Twelve strictly correlated electrons in a three-dimensional harmonic dot

In continuous three-dimensional space, twelve electrons have the angle-averaged density ρ of oscillator orbitals of unit length. By radial nodes and angular momentum, the occupations are 2 in (0, 0), 6 in (0, 1), 2 in (1, 0) and 2 in (0, 2). Pairs at distance d repel with w = 1/d. V is the least mean repulsion of any plan, a joint distribution of the 12 positions with density ρ.

Bounds on V are rounded outwards (lower ones down, upper ones up), and percentages come from the printed numbers unless stated otherwise.

A first bound uses only ∫r²ρ = 2·1.5 + 6·2.5 + 2·3.5 + 2·3.5 = 32. As Σ_{i<j} d² = 12Σ|r_i|² − |Σr_i|², the mean d² of the 66 pairs is at most (2/11)·32 ≈ 5.82, and since w is falling and convex in d², V is at least 66 times w at that d²: V ≥ 27.3.

Upper bounds. The mean number N(r) within r is 1, 2, … at r = 0.699, 0.923, 1.10, 1.25, 1.38, 1.51, 1.64, 1.78, 1.93, 2.10, 2.35. Cut ρ into 2400 thin shells of equal weight, deal them into 200 equally likely configurations, optimize each one's angles and rotate it at random. Placing electrons at N(r) = t, 1 + t, 2 + t, … for 0 < t < 1 gives V ≤ 32.113, the zigzag t, 2 − t, 2 + t, 4 − t, 4 + t, … gives 32.059, and annealing the deal gives 32.047 (10 s).

Lower bounds. Suppose w ≥ g = u(r) + u(r′) + Σ_{l≤L} K_l(r, r′) P_l(cos θ) at all radii and mutual angles θ, where each kernel K_l is positive semidefinite. Summed over all pairs and self-pairs, its term is a sum of squared multipole moments, which average at least those of ρ (zero for l > 0). So V ≥ 11∫ρu + ½∬ρρK₀ − ½Σ∫ρK_l(r, r). A semidefinite program finds g in 20 radial splines, and interval arithmetic checks it everywhere, lowering it slightly where needed. Gaps to the best plan are relative to its repulsion:
L | unknowns | V ≥ | gap | time | g at r = r′ = 1.5
0 | 210 | 23.399 | 27% | 6 s | 0.333
1 | 420 | 30.310 | 5.4% | 13 s | 0.470 + 0.205 cos θ
2 | 630 | 31.580 | 1.5% | 10 s | 0.512 + 0.265 cos θ + 0.086 P₂
3 | 840 | 31.993 | 0.17% | 14 s | 0.539 + 0.315 cos θ + 0.144 P₂ + 0.046 P₃
4 | 1050 | 32.011 | 0.11% | 19 s | 0.548 + 0.332 cos θ + 0.167 P₂ + 0.063 P₃ + 0.013 P₄
6 | 1470 | no gain | 0.11% | 22 s | 0.548 + 0.332 cos θ + 0.167 P₂ + 0.063 P₃ + 0.013 P₄
Terms of g under 0.0005 in size are left out.

So 32.011 ≤ V ≤ 32.047. What follows is uncertified. In the best plan, multipole fluctuations account for 5% of the unrounded gap (l = 1), 3% (l = 2), 9% (l = 3) and 7% (l = 4). The rest is any other l, w − g on the plan's pairs, and discretization.

The bound's derivative approximates the Kantorovich potential v = δV/δρ; a trap −v would balance the repulsion. The last three columns are averages over the best plan, for an electron at r and for the count within r:
r | N(r) | ρ | v − v(2.8) | r² × outward force | distance to nearest neighbour | count's variance
0.39 | 0.20 | 0.78 | 4.04 | 0.16 | 1.2 | 0.16
0.58 | 0.61 | 0.67 | 3.81 | 0.47 | 1.3 | 0.24
0.88 | 1.78 | 0.51 | 3.32 | 1.44 | 1.3 | 0.17
1.1 | 3.02 | 0.41 | 2.88 | 2.49 | 1.3 | 0.71
1.3 | 4.38 | 0.34 | 2.47 | 3.52 | 1.3 | 0.29
1.4 | 5.13 | 0.31 | 2.27 | 4.04 | 1.4 | 0.75
1.6 | 6.67 | 0.24 | 1.86 | 5.02 | 1.5 | 0.50
1.8 | 8.15 | 0.17 | 1.48 | 5.96 | 1.6 | 0.31
1.9 | 8.83 | 0.14 | 1.30 | 6.43 | 1.6 | 0.89
2.1 | 9.98 | 0.090 | 0.960 | 7.18 | 1.7 | 0.38
2.5 | 11.37 | 0.027 | 0.370 | 8.27 | 1.9 | 0.34
2.8 | 11.80 | 0.0085 | 0 | 8.92 | 2.1 | 0.16

How closely the rounded series for g follow w at r = r′ = 1.5:
θ | w | L = 1 | L = 2 | L = 4
15° | 2.554 | 0.668 | 0.845 | 1.078
30° | 1.288 | 0.648 | 0.795 | 0.961
45° | 0.871 | 0.615 | 0.721 | 0.808
60° | 0.667 | 0.573 | 0.634 | 0.662
75° | 0.548 | 0.523 | 0.546 | 0.547
90° | 0.471 | 0.470 | 0.469 | 0.469
105° | 0.420 | 0.417 | 0.409 | 0.419
120° | 0.385 | 0.368 | 0.369 | 0.385
150° | 0.345 | 0.292 | 0.336 | 0.345
180° | 0.333 | 0.265 | 0.333 | 0.333

Each program's dual is a relaxed pair distribution. In any plan 12 + 2⟨Σ_{i<j} P_l(cos θ)⟩ is a mean square, but these distributions need to keep it nonnegative only for l ≤ L:
l | L = 1 | L = 2 | L = 4 | plan
1 | 0.3 | 0.04 | 0.02 | 0.03
2 | −50 | 1.4 | 1.4 | 1.7
3 | 28 | −39 | 1.7 | 0.9
4 | 53 | 61 | 1.0 | 2.3
5 | −7 | 1.3 | 27 | 25
6 | −16 | 34 | 23 | 16

Some of the plan's configurations, as radii and angles from the outermost, with their repulsion before rounding:
2.7 at 0°, 2.5 at 88°, 1.8 at 178°, 1.7 at 110°, 1.7 at 111°, 1.4 at 64°, 1.4 at 63°, 1.2 at 117°, 1.2 at 118°, 1.2 at 52°, 0.93 at 44°, 0.31 at 138°: repulsion 32.0
2.8 at 0°, 2.1 at 80°, 1.9 at 169°, 1.8 at 113°, 1.8 at 120°, 1.6 at 68°, 1.4 at 60°, 1.3 at 59°, 1.2 at 109°, 1.1 at 117°, 0.81 at 30°, 0.45 at 137°: repulsion 32.1
2.5 at 0°, 2.4 at 87°, 2.0 at 98°, 2.0 at 165°, 1.6 at 119°, 1.6 at 72°, 1.4 at 61°, 1.4 at 106°, 1.1 at 52°, 1.0 at 129°, 0.83 at 43°, 0.54 at 132°: repulsion 32.0
2.5 at 0°, 2.2 at 118°, 1.9 at 75°, 1.8 at 143°, 1.8 at 74°, 1.8 at 139°, 1.4 at 57°, 1.3 at 82°, 1.2 at 78°, 0.96 at 120°, 0.72 at 21°, 0.61 at 139°: repulsion 32.1
2.4 at 0°, 2.4 at 93°, 2.0 at 172°, 2.0 at 93°, 1.6 at 68°, 1.5 at 113°, 1.5 at 65°, 1.5 at 112°, 0.91 at 129°, 0.91 at 47°, 0.88 at 49°, 0.67 at 128°: repulsion 32.0